Temple's bound with a proved gap for a 12-site piece of the triangular lattice in the Hubbard model

The sites, with one orbital each, lie on a triangular grid:

   1   2   3
     4       5   6
       7   8   9
10  11  12

The 17 nearest-neighbour bonds are 1–2–3, 5–6, 7–8–9, 10–11–12, 1–4, 2–4, 3–5, 4–7, 5–8, 5–9, 6–9, 7–11, 7–12 and 8–12. The Hamiltonian is H = −t Σ hᵢⱼ + Σ εᵢnᵢ + U Σ nᵢ↑nᵢ↓, where hᵢⱼ = Σσ (c†ᵢσ cⱼσ + h.c.) hops along a bond. Here t = 1 and U = 4, so energies are in units of t. The site energy εᵢ is 2 on site 9, and 0 elsewhere.

With four electrons and total spin 0, this finite lattice model has 1,716 multiplets, with energies E₀ ≤ E₁ ≤ …. We bound E₀ from both sides, using only products of the Hamiltonian with vectors.

Bounds are rounded outwards: lower ones (including Temple's ρ) down, and upper ones (the mean energies) up. Differences and percentages come from the printed numbers.

Temple's inequality says that a state with mean energy m and variance σ² gives E₀ ≥ m − σ²/(ρ − m), provided that m < ρ ≤ E₁. It follows from ⟨(H − E₀)(H − ρ)⟩ ≥ 0. A Ritz value for E₁ is an upper bound, so it can't serve as ρ. But the repulsion is positive, so no level Eⱼ falls as U grows, and at U = 0 all are known. The one-electron levels are −3.0577, −2.1063, −2.0293, −0.7211, −0.3137, 0.3957, 0.5499, 1.1224, 1.5010, 1.6399, 2.1785 and 2.8407. Listing their occupations from the lowest up, the free singlets begin:

level | occupations | energy
E₀ | 22 | −10.3280
E₁ | 211 | −10.2510
E₂ | 202 | −10.1740
E₃ | 121 | −9.2996
E₄ | 112 | −9.2226
E₅ | 2101 | −8.9428

The free E₁ gives ρ = −10.252, but at U = 4 the best trial state has m = −9.402491, which is above it. So start from E₃ ≥ −9.300 and raise U in steps, with the start and the steps planned from the numerical low spectrum up to the final U. Eⱼ ≥ x means that at most j levels lie below x, so finding i of them in a window under x leaves at most j − i below the window, there and at all larger U. Residuals verify each value to 10⁻⁴ (0.02 s in all, without the planning).

U | known | eigenvalues found below that | conclusion
2.4 | E₃ ≥ −9.300 | −9.3082 | E₂ ≥ −9.309
3.2 | E₂ ≥ −9.309 | −9.3220 | E₁ ≥ −9.323

So ρ = −9.323 is valid at U = 4, whereas such a chain from E₂ is estimated to end near −10.19. The trial states are Lanczos vectors grown from the free ground singlet, which has Σ⟨nᵢ↑nᵢ↓⟩ = 0.0679 + 0.1278 + 0.0075 + 0.0796 + 0.0099 + 0.0009 + 0.0509 + 0.0594 + 0.0015 + 0.0004 + 0.0194 + 0.0469 = 0.4721, and so m ≈ −10.3280 + 4×0.4721. The tridiagonal matrix begins with −8.44, 0.20, 3.64, 1.55, 1.26 on its diagonal and 2.37, 3.28, 7.21, 4.78 beside it. Lehmann's bound is Temple's for the vector of the same Krylov space that makes it highest. Widths are shares of the 0.963 that m gains in all.

Lanczos steps | m ≥ E₀ | σ² | ρ − m | Temple | width | Lehmann | width
0 | −8.439 | 5.60 | −0.884 | no bound | – | no bound | –
1 | −9.044 | 0.660 | −0.279 | no bound | – | no bound | –
2 | −9.101 | 0.248 | −0.222 | no bound | – | no bound | –
3 | −9.140 | 0.140 | −0.183 | no bound | – | no bound | –
4 | −9.160 | 0.0810 | −0.163 | no bound | – | no bound | –
6 | −9.178 | 0.0454 | −0.145 | no bound | – | no bound | –
8 | −9.194 | 0.0770 | −0.129 | no bound | – | no bound | –
10 | −9.235 | 0.165 | −0.088 | no bound | – | no bound | –
12 | −9.286 | 0.162 | −0.037 | no bound | – | no bound | –
15 | −9.3446 | 0.0809 | 0.0216 | −13.1 | 390% | −11.11 | 183%
20 | −9.3994 | 0.0142 | 0.0764 | −9.59 | 20% | −9.478 | 8.2%
25 | −9.40244 | 0.000204 | 0.07944 | −9.4051 | 0.28% | −9.4040 | 0.16%
30 | −9.402491 | 0.0000038 | 0.079491 | −9.402539 | 0.0050% | −9.402516 | 0.0026%

Taking E₀ ≈ −9.402491, after 20 steps the upper bound is off by 0.0031 and Temple's by 0.19. The inequality allows the admixed states to sit at ρ, 0.0795 above E₀, while their typical excitation energy σ²/(m − E₀) is 0.0142/0.0031 ≈ 4.6. The numerical E₁ ≈ −9.179 in place of ρ would narrow Temple's last bracket by a factor of 2.81. Temple's last bound is −9.402539, and Lehmann's best gives −9.402516 ≤ E₀ ≤ −9.402491. This singlet is nondegenerate, with the next at least 0.079491 higher.